Bounds on the spin states of a tetrahedral d⁵ complex

The cluster has eight orbitals and 11 electrons, with model parameters in eV:
- ion A: orbitals xz, yz, xy, z² and x²−y² at ε = −16.6, with xz, yz and xy raised by 2; U = 5, J = 0.8
- ligand L: orbitals xz, yz and xy at ε = 0; no interaction
Each atom has Σ εᵢnᵢ + U Σ nᵢ↑nᵢ↓, plus Kanamori's (U − 5J/2)nᵢnⱼ − 2J Sᵢ·Sⱼ + J(c†ᵢ↑c†ᵢ↓cⱼ↓cⱼ↑ + h.c.) for each pair of its orbitals. The hopping −t Σσ (c†ᵢσ cⱼσ + h.c.) has t = 1.5 for A(xz)–L(xz), A(yz)–L(yz) and A(xy)–L(xy). Ligand orbitals are named after the d orbitals whose symmetry they share.

E(S) is this finite model's lowest energy with total spin S, measured from −51 eV, the rounded minimum without hopping. Which spin is lowest, and how much of the Hilbert space does a proof need?

Bounds are rounded outwards (lower ones down, upper ones up, after a tiny safety margin that can shift even round values). Unless stated otherwise, differences and percentages come from the printed numbers, and those marked ≤ are rounded up.

Write n(s) for an atom with n electrons and spin s. The atomic multiplets used below are
- A: 5(5/2) at −51; 5(3/2) at −48.354; 5(1/2) at −47.446; 6(2) at −49 and −47; 6(1) at −47.253, −45.8 and −44.560; 6(0) at −45.653; 7(3/2) at −44.4 and −42.4; 7(1/2) at −42
- L: 0 for any filling

Sort the states of spin S into classes by the multiplet on each atom. If a state's parts have lengths xₖ, then ⟨H⟩ ≥ Σ fₖxₖ² − 2Σ τₖₗxₖxₗ, where fₖ is class k's atomic energy and τₖₗ, for l < k, is the norm of the hopping between two classes. So this comparison matrix's lowest eigenvalue bounds E(S) from below. H also conserves the parity of the electron count in each of {A(xz), L(xz)}, {A(yz), L(yz)}, {A(xy), L(xy)}, A(z²) and A(x²−y²), so each parity sector can have its own matrix, and E(S) is at least the least of their bounds. Numerically a lowest state lies in (odd, even, even, even, even) for S = 1/2, (odd, even, odd, odd, even) for S = 3/2 and (odd, odd, odd, odd, odd) for S = 5/2. There the matrix has 33 classes for S = 1/2, 15 classes for S = 3/2 and four classes for S = 5/2, of which the table lists the main ones.

class | A L | f | τ to earlier rows, S = 1/2 | τ to earlier rows, S = 3/2 | τ to earlier rows, S = 5/2 | x² at the bound, S = 5/2 | true weight
1 | 5(5/2) 6(0) | 0 | no such state | no such state | – | 0.752 | 0.752
2 | 6(2) 5(1/2) | 2 | no such state | – | no such state | – | –
3 | 5(3/2) 6(0) | 2.646 | no such state | 1.65 to 2 | no such state | – | –
4 | 5(1/2) 6(0) | 3.554 | – | no such state | no such state | – | –
5 | 6(1) 5(1/2) | 3.747 | 2.55 to 4 | no such state | no such state | – | –
6 | 6(2) 5(1/2) | 4 | no such state | no such state | 2.60 to 1 | 0.232 | 0.232
7 | 6(1) 5(1/2) | 5.2 | no such state | 1.95 to 3 | no such state | – | –
8 | 6(0) 5(1/2) | 5.347 | 1.90 to 4 | no such state | no such state | – | –
9 | 6(1) 5(1/2) | 6.44 | no such state | 1.53 to 3 | no such state | – | –
10 | 7(3/2) 4(1) | 6.6 | 2.39 to 5 | no such state | no such state | – | –
11 | 7(3/2) 4(0) | 8.6 | no such state | 2.37 to 2, 1.50 to 7, 1.24 to 9 | no such state | – | –
12 | 7(3/2) 4(1) | 8.6 | no such state | 1.30 to 2, 1.68 to 7, 0.923 to 9 | no such state | – | –
13 | 7(1/2) 4(0) | 9 | 2.00 to 5, 1.72 to 8 | no such state | no such state | – | –
14 | 7(1/2) 4(1) | 9 | 0.896 to 5, 2.69 to 8 | no such state | no such state | – | –
the rest | … | … | … | … | … | 0.016 | 0.016

With their entries unrounded, the whole matrices' lowest eigenvalues are at least −1.0720, −0.9111 and −1.4436. Next, keep all states below a cut in f. Alone they give an upper bound. Keeping their coupling to the rest, whose own block is replaced by floors from its comparison matrix, gives a lower bound. For S = 5/2 the cuts keep 1, 7, 16, 37 and 49 of 56 states. The last row is a verified diagonalization, and the others took 4.2 s in all.

method | E(1/2) | E(3/2) | E(5/2)
classes by charge alone | ≥ −1.284 | ≥ −1.798 | ≥ −2.175
classes by multiplet | ≥ −1.281 | ≥ −1.000 | ≥ −1.444
classes by multiplet and parity | ≥ −1.072 | ≥ −0.912 | ≥ −1.444
cut at 1 eV | ≥ −1.072 | ≥ −0.912 | [−1.444, 0.001]
cut at 3 eV | ≥ −1.072 | [−0.912, 0.645] | [−1.444, 0.001]
cut at 6 eV | [−1.072, 0.674] | [−0.912, 0.289] | [−1.444, −1.278]
cut at 10 eV | [−0.709, −0.200] | [−0.656, −0.490] | [−1.444, −1.278]
cut at 16 eV | [−0.596, −0.539] | [−0.623, −0.564] | [−1.444, −1.438]
all states | [−0.5909, −0.5908] | [−0.6170, −0.6169] | [−1.4436, −1.4435]

For S = 5/2 the multiplet bound in the sector shown is tight to 10⁻⁶ eV before rounding. The ground state is a sextet, and the quartet is 826.5 to 826.7 meV higher. Given its upper bound, the rows down to classes by multiplet already exclude the other spins shown.

With every hopping scaled, the bound by multiplet and parity and a numerical eigenvector give these brackets.

factor | E(1/2) | E(3/2) | E(5/2) | width/|E(5/2)|
0.25 | [2.846, 2.861] | [1.7149, 1.7199] | [−0.10413, −0.10412] | ≤0.01%
0.5 | [1.762, 1.852] | [1.059, 1.105] | [−0.40217, −0.40216] | ≤0.01%
1.5 | [−4.498, −3.382] | [−3.452, −2.728] | [−2.87130, −2.87129] | ≤0.01%
2 | [−8.268, −6.392] | [−6.317, −5.072] | [−4.52920, −4.52919] | ≤0.01%